The one-dimensional soft-Coulomb model of [Be–H–He]³⁺

Four electrons on a continuous line repel by w(r) = 1/√(r² + 0.5625), in atomic units. Fixed nuclei of charges 4, 1 and 2 at x = −3.25, 0.75 and 3.25 attract each with v(x) = −4/√((x + 3.25)² + 0.5625) − 1/√((x − 0.75)² + 0.5625) − 2/√((x − 3.25)² + 0.5625). E is the lowest singlet, and E′ the lowest triplet. Nuclear repulsion is not included.

Bounds, including those on v and orbital energies, are rounded outwards (lower ones down, upper ones up). Gaps come from the printed numbers.

Cutting the line at ±10 with Neumann conditions can only lower E, and v ≥ −0.833 outside. With one, two, three or four electrons out there, their repulsion dropped and the rest bounded as below, the energy is at least −11.044 − 0.833 = −11.877, −8.387 − 2 × 0.833 = −10.053, −4.713 − 3 × 0.833 = −7.212 or −4 × 0.833 = −3.332. So a lower bound for |x| < 10 holds on the whole line, up to −11.877.

At the nuclei, v(−3.25) = −16/3 − 1/√16.5625 − 2/√42.8125 = −5.885, v(0.75) = −4/√16.5625 − 4/3 − 2/√6.8125 = −3.082 and v(3.25) = −4/√42.8125 − 1/√6.8125 − 8/3 = −3.661. Inside the cuts, orbitals 1 to 6 have energies of at least −4.713, −3.034, −2.989, −2.578, −2.163, −1.793. Dropping w gives E ≥ −2 × 4.713 − 2 × 3.034 = −15.494.

A preliminary trial state gives E ≤ −12.87. Bazley's inequality w ≥ P[P(w + c)⁻¹P]⁻¹P − c holds for any projection P and shift c > 0. If P keeps the orbital products with energy under the cutoff −12.87 + 6c, all others stay at or above −12.87, and a finite matrix gives the bound. Projected singly, the pairs in the orbitals (1,1,2,2), even or odd under exchange, would trade means for harmonic means:
pair | number | ⟨w⟩ | 1/⟨1/(w + 0.1)⟩ − 0.1
(1,1) even | 1 | 1.056 | 0.993
(1,2) odd | 3 | 0.691 − 0.093 ≈ 0.598 | 0.469
(1,2) even | 1 | 0.691 + 0.093 ≈ 0.784 | 0.555
(2,2) even | 1 | 0.607 | 0.415
First order is about −15.494 + 1.056 + 3 × 0.598 + 0.784 + 0.607 ≈ −11.253. The cutoff −12.27 keeps 66 singlets and gives −12.926. The best trial state's main configurations in the first eight orbitals have these uncertified weights.
orbitals | energy | in that matrix's lowest state | in the best trial state
(1,1,3,3) | −2 × 4.713 − 2 × 2.989 = −15.404 | 0.4850 | 0.4773
(1,1,2,3) | −2 × 4.713 − 3.034 − 2.989 = −15.449 | 0.3721 | 0.3680
(1,1,2,2) | −2 × 4.713 − 2 × 3.034 = −15.494 | 0.0563 | 0.0560
(1,1,3,4) | −2 × 4.713 − 2.989 − 2.578 = −14.993 | 0.0312 | 0.0357
(1,1,4,4) | −2 × 4.713 − 2 × 2.578 = −14.582 | 0.0265 | 0.0283
(1,1,3,6) | −2 × 4.713 − 2.989 − 1.793 = −14.208 | 0.0082 | 0.0086
(1,1,4,5) | −2 × 4.713 − 2.578 − 2.163 = −14.167 | 0.0062 | 0.0069
all others | – | 0.0145 | 0.0192

Rayleigh–Ritz with walls at ±10 gives upper bounds, and gaps are relative to w's effect, 2.61.
c | cutoff | Neumann states | lower | upper | gap | time
0.1 | −12.27 | 66 | −12.926 | −12.874 | 2.0% | 70 ms
0.3 | −11.07 | 172 | −12.902 | −12.882 | 0.77% | 0.10 s
0.7 | −8.67 | 807 | −12.8901 | −12.8848 | 0.20% | 0.68 s
So −12.8901 ≤ E ≤ −12.8848. Removing electrons in turn (the least spin is lowest, by Lieb–Mattis) leaves [Be–H–He]⁴⁺ in [−11.0420, −11.0401], costing 1.8428 to 1.8500, then [Be–H–He]⁵⁺ in [−8.38613, −8.38611], costing 2.65397 to 2.65589, then [Be–H–He]⁶⁺ in [−4.71201, −4.71200], costing 3.67410 to 3.67413.

The same method encloses the other state.
state | bound without w (inside the cuts) | main orbitals and weight | lower | upper | minus E
lowest triplet | −15.449 | (1,1,3,4), 56% | −12.7176 | −12.7124 | [0.1672, 0.1777]

Moving the three nuclei gives:
spacings | nuclear repulsion | that plus E | E′ − E
3, 1.5 | 2w(1.5) + 4w(3) + 8w(4.5) = 4.2397 | [−9.9106, −9.9054] | [0.4067, 0.4216]
3.5, 2 | 2w(2) + 4w(3.5) + 8w(5.5) = 3.4950 | [−9.9338, −9.9285] | [0.2612, 0.2760]
4, 2.5 | 2w(2.5) + 4w(4) + 8w(6.5) = 2.97179 | [−9.9184, −9.9130] | [0.1672, 0.1777]
4.5, 3 | 2w(3) + 4w(4.5) + 8w(7.5) = 2.5849 | [−9.904, −9.892] | [0.0987, 0.1191]
5.5, 4 | 2w(4) + 4w(5.5) + 8w(9.5) = 2.0515 | [−9.883, −9.871] | [0.025, 0.056]
So along this path the total has a local minimum between (3, 1.5) and (4, 2.5).